Ising model on the checkerboard lattice, with J₁, J₂, J₂′, J₅ and h

The infinite checkerboard lattice consists of the integer points (x, y) with x + y odd, with metric R² = x² + y². Only symmetries that also keep the grid of points with x and y both even count. Each site has a spin σ = ±1, and H = Σ J σᵢσⱼ − Σ h σᵢ, counting each pair once, with couplings labelled by symmetry class.

class | R² | example | pairs per site
1 | 2 | (1,0) to (0,1) | 2
2 | 4 | (−1,0) to (1,0) | 1
2′ | 4 | (0,1) to (2,1) | 1
5 | 16 | (−3,0) to (1,0) | 1

Bound the ground-state energy per site, E₀, for (J₁, J₂, J₂′, J₅, h) = (3, 1, 1, 1, 1), (3, −1, 2, 1, 8), (3, 2, 1, 1, 12), (3, 3, 1, 1, 8), (3, 2, −1, 1, 4), (10, 3, −2, 2, 31), (4, −1, −1, 1, 16), (4, 2, −2, 1, 15) and (4, 2, −1, 1, 18).

With spatial averages M = ⟨σ⟩ and C = ⟨σᵢσⱼ⟩, the energy per site is E = 2J₁C₁ + J₂C₂ + J₂′C₂′ + J₅C₅ − hM. An inequality that holds in every state of a small cluster can be averaged over all the cluster's symmetry images. That makes it a linear constraint on these moments in any configuration, periodic or not. Below, a, b, c, … are the values on a cluster's sites, in order, and brackets give the classes of their pairs. Each step adds a constraint that the last optimum violates, and minimizes E again. The steps were picked from a wider search, with the final certificate known.

For (3, 1, 1, 1, 1), E = −M + 6C₁ + C₂ + C₂′ + C₅. Term by term, E ≥ −10 at the moments (M, C₁, C₂, C₂′, C₅) = (1, −1, −1, −1, −1).
On the pair a (−3,0), b (1,0) [in class 5], L₁ = ⟨(1−a)(1−b)⟩ = 1 − 2M + C₅ ≥ 0. It was −2 at the last optimum; now linear programming gives E ≥ −9 at (0, −1, −1, −1, −1).
On the right triangle a (1,0), b (0,1), c (2,1) [ab, ac in class 1; bc in 2′], ⟨(a+b+c)²⟩ = 3 + 4C₁ + 2C₂′ ≥ 1, as the sum is odd, so L₂ = 1 + 2C₁ + C₂′ ≥ 0. It was −2; now E ≥ −7 at (0, −1, −1, 1, −1).
On (−1,0), (1,0), (0,1) [ac, bc in 1; ab in 2], (a+b+c)² ≥ 1 gives L₃ = 1 + 2C₁ + C₂ ≥ 0. It was −2; now E ≥ −5 at (0, −1, 1, 1, −1).
On (−1,0), (1,0), (3,0) [ab, bc in 2; ac in 5], (a−b+c)² ≥ 1 gives L₄ = 1 − 2C₂ + C₅ ≥ 0. It was −2; now E ≥ −4 at (1, −1, 1, 1, 1).
The certificate is E + 4 = (1/2)L₁ + L₂ + 2L₃ + (1/2)L₄, in which no term is negative. From above, a search of periodic cells suggests σ = −1 only where 3x + y ≡ 1, 3 mod 8 (8-site cell). Per cell 12 of 16, 4 of 8, 4 of 8 and 8 of 8 pairs are antiparallel, and the moments are (0, −1/2, 0, 0, −1), so E₀ = −4.
Relative to the ordering energy (a uniformly random configuration’s energy minus this one’s), 4, the gap went 150%, 125%, 75%, 25%, 0, and dropping one constraint reopens it to 25% (L₁), 50% (L₂), 75% (L₃) or 25% (L₄). The simpler choice of σ = −1 only where x ≡ 0 mod 2 (2-site cell) has moments (0, −1, 1, 1, 1), so the certificate's nonzero term is L₁ = 2, and it lies (1/2)·2 = 1 above the lower bound.

For (3, −1, 2, 1, 8), E = −8M + 6C₁ − C₂ + 2C₂′ + C₅. With L₁ to L₄, E ≥ −12 at (1, −1, 1, 1, 1).
On (1,0), (0,1) [in class 1], L₅ = ⟨(1−a)(1−b)⟩ = 1 − 2M + C₁ ≥ 0. It was −2; now E ≥ −13/2 at (1/2, 0, 1/2, −1, 0).
On (0,1), (2,1) [in class 2′], L₆ = ⟨(1−a)(1−b)⟩ = 1 − 2M + C₂′ ≥ 0. It was −1; now E ≥ −6 at (1/3, −1/3, 1/3, −1/3, −1/3).
On the square a (1,0), b (0,1), c (2,1), d (1,2) [ab, ac, bd, cd in 1; ad, bc in 2′], ⟨(a+b+c+d−1)²⟩ = 5 − 8M + 8C₁ + 4C₂′ ≥ 1, so L₇ = 1 − 2M + 2C₁ + C₂′ ≥ 0. It was −2/3; now E ≥ −24/5 at (1/5, −3/5, 1/5, 3/5, −3/5).
On the square a (0,−1), b (−1,0), c (1,0), d (0,1) [ab, ac, bd, cd in 1; ad, bc in 2], ⟨(a+b+c+d−1)²⟩ = 5 − 8M + 8C₁ + 4C₂ ≥ 1, so L₈ = 1 − 2M + 2C₁ + C₂ ≥ 0. It was −2/5; now E ≥ −14/3 at (1/3, −1/3, 1/3, 1/3, −1/3).
The certificate is E + 14/3 = (1/3)L₁ + (2/3)L₄ + (4/3)L₅ + 2L₇ + (1/3)L₈. Take σ = −1 only where 5x + y ≡ 1, 3 mod 12 (12-site cell). Per cell 16 of 24, 4 of 12, 4 of 12 and 8 of 12 pairs are antiparallel, which matches the optimum, so E₀ = −14/3.
Relative to the ordering energy, 14/3, the gap went 157%, 39%, 29%, 2.9%, 0, and dropping one constraint reopens it to 7.1% (L₁), 29% (L₄), 29% (L₅), 29% (L₇) or 2.9% (L₈). For general couplings the multipliers are (2J₂ + 2J₂′ + 4J₅ + h − 4J₁)/6 on L₁, (4J₁ − 2J₂ − 2J₂′ + 2J₅ − h)/6 on L₄, (2h − 2J₁ − 2J₂ − 2J₂′ − 4J₅)/3 on L₅, J₂′ on L₇ and (4J₁ + J₂ − 2J₂′ + 2J₅ − h)/3 on L₈. Varying J₂ alone, the proof holds for −2 ≤ J₂ ≤ 1. Below −2 the structure is beaten by σ = −1 only where y ≡ 0 mod 4 (4-site cell), with moments (1/2, 0, 1, 0, 1). Above 1 it is beaten by σ = −1 only where 2x + y ≡ 0, 1 mod 6 (6-site cell), with moments (1/3, 0, −1/3, −1/3, −1/3).

For (3, 2, 1, 1, 12), E = −12M + 6C₁ + 2C₂ + C₂′ + C₅. With L₁ to L₈, E ≥ −6 at (1, 1, −1, 1, 1).
The certificate is E + 6 = L₁ + 2L₅ + L₆ + 2L₈. Take σ = −1 only where 3x + y ≡ 1 mod 8 (8-site cell). Per cell 8 of 16, 4 of 8, 4 of 8 and 4 of 8 pairs are antiparallel, and the moments are (1/2, 0, 0, 0, 0), so E₀ = −6.
Relative to the ordering energy, 6, dropping one constraint reopens the gap to 33% (L₁), 33% (L₅), 33% (L₆) or 33% (L₈). The simpler choice of σ = −1 only where 2x + y ≡ 0, 1 mod 6 (6-site cell) has moments (1/3, 0, −1/3, −1/3, −1/3), so the certificate's nonzero term is L₅ = 1/3, and it lies 2·(1/3) = 2/3 above the lower bound.

For (3, 3, 1, 1, 8), E = −8M + 6C₁ + 3C₂ + C₂′ + C₅. With L₁ to L₈, E ≥ −5 at (0, 0, −1, −1, −1).
On the sites of L₄, (a+b+c)² ≥ 1 gives L₉ = 1 + 2C₂ + C₅ ≥ 0. It was −2; now E ≥ −13/3 at (1/3, 0, −1/3, −1/3, −1/3).
The certificate is E + 13/3 = (2/3)L₁ + (1/3)L₆ + (2/3)L₇ + (7/3)L₈ + (1/3)L₉. Take σ = −1 only where 2x + y ≡ 0, 1 mod 6 (6-site cell). Per cell 6 of 12, 4 of 6, 4 of 6 and 4 of 6 pairs are antiparallel, which matches the optimum, so E₀ = −13/3.
Relative to the ordering energy, 13/3, the gap went 15%, 0, and dropping one constraint reopens it to 15% (L₁), 15% (L₆), 6.2% (L₇), 38% (L₈) or 15% (L₉). For general couplings the multipliers are (4J₅ + h − 2J₂ − 2J₂′)/6 on L₁, (J₂ + J₂′ + h − 3J₁ − 2J₅)/3 on L₆, (3J₁ − J₂ + 2J₂′ + 2J₅ − h)/3 on L₇, (J₂ − 2J₂′ − 2J₅ + h)/3 on L₈ and (2J₂ + 2J₂′ + 2J₅ − h)/6 on L₉. Varying h alone, the proof holds for 7 ≤ h ≤ 10. Below 7 the structure is beaten by σ = −1 only where 3x + y ≡ 1, 3 mod 8 (8-site cell), with moments (0, −1/2, 0, 0, −1). Above 10 it is beaten by σ = −1 only where 3x + y ≡ 1 mod 8 (8-site cell), with moments (1/2, 0, 0, 0, 0).

For (3, 2, −1, 1, 4), E = −4M + 6C₁ + 2C₂ − C₂′ + C₅. With L₁ to L₉, E ≥ −5 at (0, −1/2, 0, 1, −1).
On a (2,1), b (0,1), c (−1,0), d (3,0) [bc, da in 1; ab in 2′; cd in 5], one of a = b, b ≠ c, c ≠ d, d ≠ a must fail. Their failure rates obey (1 − C₂′)/2 + 2(1 + C₁)/2 + (1 + C₅)/2 ≥ 1, or L₁₀ = 2 + 2C₁ − C₂′ + C₅ ≥ 0. It was −1; now E ≥ −4 at (1/3, −1/3, 1/3, 1, −1/3).
The certificate is E + 4 = 2L₈ + L₁₀. Take σ = −1 only where x ≡ 0 mod 2 (2-site cell). Per cell 4 of 4, 0 of 2, 0 of 2 and 0 of 2 pairs are antiparallel, and the moments are (0, −1, 1, 1, 1), so E₀ = −4.
Relative to the ordering energy, 4, the gap went 25%, 0, and dropping one constraint reopens it to 33% (L₈) or 25% (L₁₀).

For (10, 3, −2, 2, 31), E = −31M + 20C₁ + 3C₂ − 2C₂′ + 2C₅. With L₁ to L₁₀, E ≥ −56/3 at (1/3, −1/3, 1/3, 1, −1/3).
On a (0,−1), b (−1,0), c (3,0), d (0,1), e (2,1), add these lines, whose means follow the arrows:
  −(a + b + c + d) → −4M
  2bd + ab + ce → 4C₁
  ad → C₂
  −2de → −2C₂′
  bc → C₅
  ac − be → 0, in a further class 4, with R² = 10
Over 2⁵ states the least sum is −4, so L₁₁ = 4 − 4M + 4C₁ + C₂ − 2C₂′ + C₅ ≥ 0. It was −2/3; now E ≥ −18 at (1/3, −1/3, 1/3, 2/3, −1/3).
On a (0,−1), b (2,−1), c (−1,0), d (1,0), e (3,0), f (0,1), g (2,1), k (1,2), add:
  2k − 3(f + g) − 4(a + b + d) − 6(c + e) → −28M
  6(ac + be) + 2(ad + bd + cf + eg) + df + dg → 22C₁
  2(cd + de) → 4C₂
  −2dk − 4ab → −6C₂′
  4ce → 4C₅
  2(ag + bf) − 2(ck + ek) → 0, in a further class 3, with R² = 8
  2(cg + ef) − 2(ak + bk) → 0, in class 4
Over 2⁸ states the least sum is −20, so L₁₂ = 10 − 14M + 11C₁ + 2C₂ − 3C₂′ + 2C₅ ≥ 0. It was −1/3; now E ≥ −160/9 at (1/3, −1/3, 1/3, 5/9, −1/3).
The certificate is E + 160/9 = (7/18)L₁ + (5/18)L₄ + (74/9)L₅ + (20/9)L₈ + (2/3)L₁₂. Take σ = −1 only at (1,−4), (−2,−1), (0,−1), (2,−1), (5,0), (−2,1), (0,1), (2,1), (5,2), (−1,4), (1,4), (1,6), with periods (6,6), (6,−6) (36-site 3√2×3√2 cell). Per cell 48 of 72, 12 of 36, 8 of 36 and 24 of 36 pairs are antiparallel, which matches the optimum, so E₀ = −160/9.
Relative to the ordering energy, 160/9, the gap went 5.0%, 1.3%, 0, and dropping one constraint reopens it to 2.2% (L₁), 0.45% (L₄), 28% (L₅), 5.9% (L₈) or 1.3% (L₁₂). As M = 1/3 − (1/6)L₁ + (1/6)L₄ − (2/3)L₅ + (1/3)L₈, any configuration within ε of E₀ has 1/3 − (3/7)ε ≤ M ≤ 1/3 + (3/5)ε.

For (4, −1, −1, 1, 16), E = −16M + 8C₁ − C₂ − C₂′ + C₅. With L₁ to L₁₂, E ≥ −67/7 at (3/7, −1/7, 3/7, 1, −1/7).
On (1,0), (−2,1), (0,1) [ac in 1; bc in 2′; ab in 4], (a−b+c)² ≥ 1 gives 1 + C₁ − C₂′ − C₄ ≥ 0. On (−2,−1), (1,0), (1,2) [bc in 2′; ab in 4; ac in a further class 6, with R² = 18], (a+b−c)² ≥ 1 gives 1 − C₂′ + C₄ − C₆ ≥ 0. On a (0,−3), b (−3,0), c (1,0), d (0,1) [cd in 1; ac, bd in 4; ad, bc in 5; ab in 6], ⟨(a+b+c+d−1)²⟩ = 5 − 8M + 2C₁ + 4C₅ + 4C₄ + 2C₆ ≥ 1, so 2 − 4M + C₁ + 2C₅ + 2C₄ + C₆ ≥ 0. Adding these three with weights 3, 1 and 1 cancels C₄ and C₆ and leaves 6 − 4M + 4C₁ − 4C₂′ + 2C₅ ≥ 0, or L₁₃ = 3 − 2M + 2C₁ − 2C₂′ + C₅ ≥ 0. It was −2/7; now E ≥ −19/2 at (1/2, 0, 1/2, 1, 0).
The certificate is E + 19/2 = (1/4)L₁ + (1/2)L₄ + (15/2)L₅ + (1/4)L₁₃ + (1/2)(1 − C₂′). Take σ = −1 only where y ≡ 1, 3 mod 8 (8-site cell). Per cell 8 of 16, 2 of 8, 0 of 8 and 4 of 8 pairs are antiparallel, which matches the optimum, so E₀ = −19/2.
Relative to the ordering energy, 19/2, the gap went 0.75%, 0, and dropping one constraint reopens it to 5.3% (L₁), 5.3% (L₄), 56% (L₅) or 0.75% (L₁₃). For general couplings the multipliers are (J₂ + 2J₅ + h − 4J₁)/4 on L₁, −J₂/2 on L₄, (h − J₂ − 2J₅)/2 on L₅, (4J₁ + J₂ + 2J₅ − h)/4 on L₁₃ and (h − 4J₁ − J₂ − 2J₂′ − 2J₅)/2 on (1 − C₂′). Varying h alone, the proof holds for 15 ≤ h ≤ 17. Below 15 the structure is beaten by σ = −1 only where x ≡ 0 mod 2 (2-site cell), with moments (0, −1, 1, 1, 1). Above 17 it is beaten by σ = +1 everywhere, with moments (1, 1, 1, 1, 1).

For (4, 2, −2, 1, 15), E = −15M + 8C₁ + 2C₂ − 2C₂′ + C₅. With L₁ to L₁₃, E ≥ −10 at (1, 1, −1, 1, 1).
On (1,0), (−2,1), (0,1) [ac in 1; bc in 2′; ab in 4], (a−b+c)² ≥ 1 gives 1 + C₁ − C₂′ − C₄ ≥ 0. On a (0,−1), b (−1,0), c (1,0), d (3,0), e (0,1) [ab, ac, be, ce in 1; ae, bc, cd in 2; ad, de in 4; bd in 5], ⟨(a+b+c+d+e−2)²⟩ = 9 − 20M + 8C₁ + 6C₂ + 2C₅ + 4C₄ ≥ 1, so 4 − 10M + 4C₁ + 3C₂ + C₅ + 2C₄ ≥ 0. Adding these two with weights 2 and 1 cancels C₄ and leaves L₁₄ = 6 − 10M + 6C₁ + 3C₂ − 2C₂′ + C₅ ≥ 0. It was −2; now E ≥ −53/6 at (1/2, 0, 1/3, 1, 0).
On a (0,−1), b (2,−1), c (−1,0), d (1,0), e (3,0), f (0,1), g (2,1), k (0,3), l (2,3), add:
  −3(a + b + f + g + k + l) − 6(c + d + e) → −36M
  5(ac + be) + 2(cf + eg) + ad + bd + df + dg → 18C₁
  2(cd + de) + af + bg + fk + gl → 8C₂
  −2(fg + kl) − 8ab → −12C₂′
  2ce + ak + bl → 4C₅
  2(ck + el) + dk + dl − 3(ae + bc) → 0, in class 4
Over 2⁹ states the least sum is −26, so L₁₅ = 13 − 18M + 9C₁ + 4C₂ − 6C₂′ + 2C₅ ≥ 0. It was −2/3; now E ≥ −35/4 at (5/12, −1/6, 1/3, 5/6, −1/6).
The certificate is E + 35/4 = (1/8)L₁ + (29/8)L₅ + (1/8)L₁₃ + (1/2)L₁₄ + (1/8)L₁₅. Take σ = −1 only where 4x + 3y ≡ 0, 3, 5, 11, 13, 19, 21 mod 24 (24-site cell). Per cell 28 of 48, 8 of 24, 2 of 24 and 14 of 24 pairs are antiparallel, which matches the optimum, so E₀ = −35/4.
Relative to the ordering energy, 35/4, the gap went 14%, 0.95%, 0, and dropping one constraint reopens it to 0.78% (L₁), 24% (L₅), 0.11% (L₁₃), 1.3% (L₁₄) or 0.95% (L₁₅). As C₅ = −1/6 + (3/4)L₁ − (7/12)L₅ + (5/12)L₁₃ + (1/3)L₁₄ − (1/4)L₁₅, any configuration within ε of E₀ has −1/6 − 2ε ≤ C₅ ≤ −1/6 + 6ε.

For (4, 2, −1, 1, 18), E = −18M + 8C₁ + 2C₂ − C₂′ + C₅. With L₁ to L₁₅, E ≥ −31/3 at (5/6, 2/3, −1/3, 2/3, 2/3).
On (−1,0), (1,0) [in class 2], L₁₆ = ⟨(1−a)(1−b)⟩ = 1 − 2M + C₂ ≥ 0. It was −1; now E ≥ −86/9 at (5/9, 1/9, 1/9, 7/9, 1/9).
The certificate is E + 86/9 = (5/9)L₁ + (11/2)L₅ + (1/3)L₁₄ + (1/18)L₁₅ + (7/9)L₁₆. Take σ = −1 only at (0,1), (2,1), (4,1), (−1,4), with periods (6,0), (0,6) (18-site 3×3 cell). Per cell 16 of 36, 8 of 18, 2 of 18 and 8 of 18 pairs are antiparallel, which matches the optimum, so E₀ = −86/9.
Relative to the ordering energy, 86/9, the gap went 8.1%, 0, and dropping one constraint reopens it to 4.7% (L₁), 33% (L₅), 1.2% (L₁₄), 0.47% (L₁₅) or 8.1% (L₁₆). As C₂ = 1/9 − (1/9)L₁ − L₅ + (1/3)L₁₄ − (1/9)L₁₅ + (4/9)L₁₆, any configuration within ε of E₀ has 1/9 − 2ε ≤ C₂ ≤ 1/9 + ε.

The searches whose results were kept took 1 s.